Bounds from concavity in the depleted Kondo model on a branched chain with four sites per cell at n = 1

Spin-½ electrons move on an infinite one-dimensional lattice with sites A, B, C and D in each cell. Each site i of kind B also has a localized spin ½, labelled i′. Each cell's bonds, with the far end's cell offset in brackets, are of two types:
  α: A–B, B–C
  β: B–D, B–D(1)
Coordination numbers are 1 for A and C, 4 for B, and 2 for D.

  H = −Σ_bonds t T_ij + Σ_sites J_K S_i·S_i′,

with T_ij = Σ_σ (c†_iσ c_jσ + h.c.) and S_i the spin at i. Here t = 1; J_K = 0 on A, C and D; J_K = −8 on B. There is n = 1 electron per site, and e is the ground-state energy per site. Let x = −8 be the value of J_K where it is not zero. What do energy bounds at other values of x prove about w = ⟨∂H/∂x⟩ per site, in any ground state at x = −8?

Bounds on e and w are rounded outwards (lower ones down, upper ones up), and a tiny safety margin can shift even round values. Gaps come from the printed numbers.

Here w = 0.25⟨S_i·S_i′ on B⟩, averaged over equivalent terms. The ground state at x = −8 is a trial state at any other x, so e(x) ≤ e(−8) + (x + 8)w. A lower bound at a larger x therefore limits w from below, and one at a smaller x from above.

Lower bounds come from Anderson's argument. In a symmetry-averaged state equivalent terms have equal means, so one cell of H has the same mean as any cluster operator h with the same total coefficient for each type of term. That mean is at least the lowest level of h over all particle numbers. The equivalent sites are A ~ C. The coefficients are optimized on the sites A0 B0 D0, and then on A0 B0 C0 D0 D1, in <0.1 s a point. Sites are named by position, so B1 is site B of cell 1. Upper bounds are from matrix-product states of bond dimension up to 56. The gap between the two is given relative to the energy that the upper bound gains over uncorrelated sites, filled at random so as to minimize just the on-site terms.

At x = −8, with sites numbered from 1 as listed, the coefficients on three sites round to
  h = −2 T_12 − 2 T_23 − 8 S_2·S_2′.
With 0, 1, 2, … electrons the lowest levels are about 0.00, −4.00, −6.271, −6.271, −6.271, −4.00, 0.00. The proved minimum gives e ≥ −6.2711/4 ≥ −1.5678.

At x = −16, the coefficients on three sites round to
  h = −2 T_12 − 2 T_23 − 16 S_2·S_2′.
The levels are about 0.00, −5.46, −7.423, −7.423, −7.423, −5.46, 0.00. The proved minimum gives e ≥ −7.4231/4 ≥ −1.8558.

The table's other lower bounds, including all those on 5 sites, come from separate certificates that are not shown. Unless stated otherwise, what follows uses the better lower bound in each row.
x | lower bound, 3 sites | lower bound, 5 sites | upper bound | uncorrelated sites | gap
−32 | −2.5920 | −2.3266 | – | – | –
−24 | −2.2044 | −1.9025 | – | – | –
−16 | −1.8558 | −1.5142 | −1.5034 | −1.0000 | 2.1%
−12 | −1.7021 | −1.3403 | – | – | –
−8 | −1.5678 | −1.1862 | −1.1725 | −0.5000 | 2.0%
−6 | −1.5106 | −1.1192 | – | – | –
−4 | −1.4628 | −1.0619 | −1.0466 | −0.2500 | 1.9%
−2 | −1.4283 | −1.0187 | – | – | –
0 | −1.4143 | −1.0001 | – | – | –

The chords from x = −8 are:
  to −32: w ≤ (−1.1725 + 2.3266)/24 ≤ 0.049
  to −24: w ≤ (−1.1725 + 1.9025)/16 ≤ 0.046
  to −16: w ≤ (−1.1725 + 1.5142)/8 ≤ 0.043
  to −12: w ≤ (−1.1725 + 1.3403)/4 ≤ 0.042
  to −6: w ≥ (−1.1192 + 1.1725)/2 ≥ 0.026
  to −4: w ≥ (−1.0619 + 1.1725)/4 ≥ 0.027
  to −2: w ≥ (−1.0187 + 1.1725)/6 ≥ 0.025
  to 0: w ≥ (−1.0001 + 1.1725)/8 ≥ 0.021
So 0.027 ≤ w ≤ 0.042, from x = −4 and −12. The trial state has 0.036 (uncertified). With three sites the range is −0.031 to 0.060. The short chord to −6 is not the best, and over so small a step the gap 0.0137 amounts to 0.0069 in w.

At x = −16 the best chords go to −12 and −24: w ≥ (−1.3403 + 1.5034)/4 ≥ 0.040 and w ≤ (−1.5034 + 1.9025)/8 ≤ 0.050, against 0.046 in the trial state.
At x = −4 the best chords go to −2 and −8: w ≥ (−1.0187 + 1.0466)/2 ≥ 0.013 and w ≤ (−1.0466 + 1.1862)/4 ≤ 0.035, against 0.026 in the trial state.
Thus w falls by at least 0.005 from x = −16 to −4. Concavity also fills in the table: e(−7) is at least the average of −1.1862 and −1.1192, so at least −1.1527, and at most −1.1725 + 1 × (0.042) ≤ −1.1305.